15 + 2 unequal charges on the sphere S² with the Coulomb repulsion 1/r

17 classical particles lie on the unit sphere in ℝ³: 15 of kind A with charge q = 1 and 2 of kind B with charge q = 10. A pair at chord distance r has the energy qq′ times 1/r. Enclose the lowest total energy E₀.

Bounds are rounded outwards (lower ones down, upper ones up). Unless stated otherwise, gaps come from the printed bounds.

With t = x·y = 1 − r²/2, two unit charges have f(t) = 1/(2 − 2t)^(1/2). The zonal polynomials of S² are P₁ = t, P₂ = (3t² − 1)/2, P₃ = (5t³ − 3t)/2, P₄ = (35t⁴ − 30t² + 3)/8, … By the addition theorem, Σ_ij z_i z_j P_k(t_ij) ≥ 0 for any weights z.

First take z = q. Then any h = Σ c_k P_k ≤ f with c₁, c₂, … ≥ 0 gives E₀ ≥ [1225c₀ − 215h(1)]/2, as Σq = 35 and Σq² = 215. That is the Delsarte–Yudin problem for M = 245/43 ≈ 5.698 equal particles. If their low multipoles vanished, a particle's partners would have Σ t^j = M⟨t^j⟩ − 1, with the uniform average ⟨t^j⟩, that is −1, 0.8992, −1, … The best h of degree m touches f at the nodes t of their Gauss or Radau rule, with weights w, and proves 107.5 Σ w f. The table uses the unrounded t and w.
m | t (w) | f(t) | lower bound
1 | −0.213 (4.7) | 0.6421 | 324.2
2 | −1 (0.9), −0.027 (3.8) | 0.5000, 0.6977 | 333.2

A single h touches f at the same t for all pairs, whatever their charges. Instead give pairs of the kinds a and b their own h_ab = c_ab + Σ G_k[a, b] P_k ≤ f. If the matrices G_k are positive semidefinite, each multipole term T_k = ½ Σ_ij q_i q_j G_k[a_i, a_j] P_k(t_ij) is nonnegative, and E is a constant plus Σ_pairs qq′(f − h_ab) + Σ T_k. A certificate of degree 4, checked in interval arithmetic, is
h_AA = 0.85209 + 0.6122 P₁ + 0.4021 P₂ + 0.2381 P₃ + 0.0961 P₄
h_AB = 0.77655 + 0.3916 P₁ + 0.1301 P₂ + 0.018 P₃ − 0.0137 P₄
h_BB = 0.70779 + 0.2505 P₁ + 0.0421 P₂ + 0.0014 P₃ + 0.002 P₄
The G_k pass an exact positivity test, with determinants 5.5×10⁻⁶, 2.4×10⁻⁶, 9.3×10⁻⁶, 4.5×10⁻⁶. The constant is qq′c_ab for each pair, less ½q² Σ_k G_k[a, a] for each particle:
E₀ ≥ 105 × 0.85209 + 300 × 0.77655 + 100 × 0.70779 − 7.5 × 1.3485 − 100 × 0.296 = 353.4997.

Semidefinite programs give the best certificates. The middle columns are the dual optimum's nearest shell with at least 0.05 partners, as t (partners), and are uncertified.
degree | A around A | A around B | B around B | lower bound | seconds
1 | 0.104 (14) | −0.187 (15) | −0.572 (1) | 329.5 | 0.08
2 | 0.437 (10.38) | −0.018 (13.12) | −0.687 (1) | 344.0 | 0.1
4 | 0.676 (6.13) | 0.105 (10.97) | −0.526 (0.48) | 353.53 | 0.2
5 | 0.729 (4.64) | 0.174 (9.97) | −0.896 (1) | 355.43 | 0.3
7 | 0.759 (3.75) | 0.222 (8.65) | −0.955 (1) | 356.325 | 0.4
12 | 0.757 (3.75) | 0.237 (8.18) | −0.977 (1) | 356.369 | 0.7
20 | 0.755 (3.77) | 0.242 (8.03) | −0.958 (0.48) | 356.375 | 1.3

The best of 800 numerical descents (point group C2) has its nearest pairs in these ranges (up to four in a row).
pairs | t (partners) | energy of all such pairs
A around A | 0.81 to 0.73 (3.33), 0.62 (0.27), 0.4 to 0.15 (2.93), 0.05 (0.27) | 89.971
A around B | 0.3 to 0.16 (8), 0.02 (1), −0.17 (1), −0.28 (1) | 216.063
B around B | −0.95 (1) | 50.622
So 356.375 ≤ E₀ ≤ 356.656. Relative to the correlation energy (the 148.3 saved over random positions), the gap is 16% with a single h of degree 2, and with matrices 18% at degree 1, 8.5% at 2, 2.1% at 4, 0.83% at 5, 0.22% at 7, 0.19% at 12 and 0.19% at 20.

From unrounded values, the last gap comes from f − h on AA pairs (24%), f − h on AB pairs (17%), T₆ (13%), T₅ (11%) and other terms, each no larger (35% in all). In the degree-20 certificate, the top eigenvectors of G₁, G₂, …, times the charges, weight a B 6.03, 3.01, 0.49, −1.09, −1.28, −0.48, 1.51 times as much as an A, against the charge ratio 10.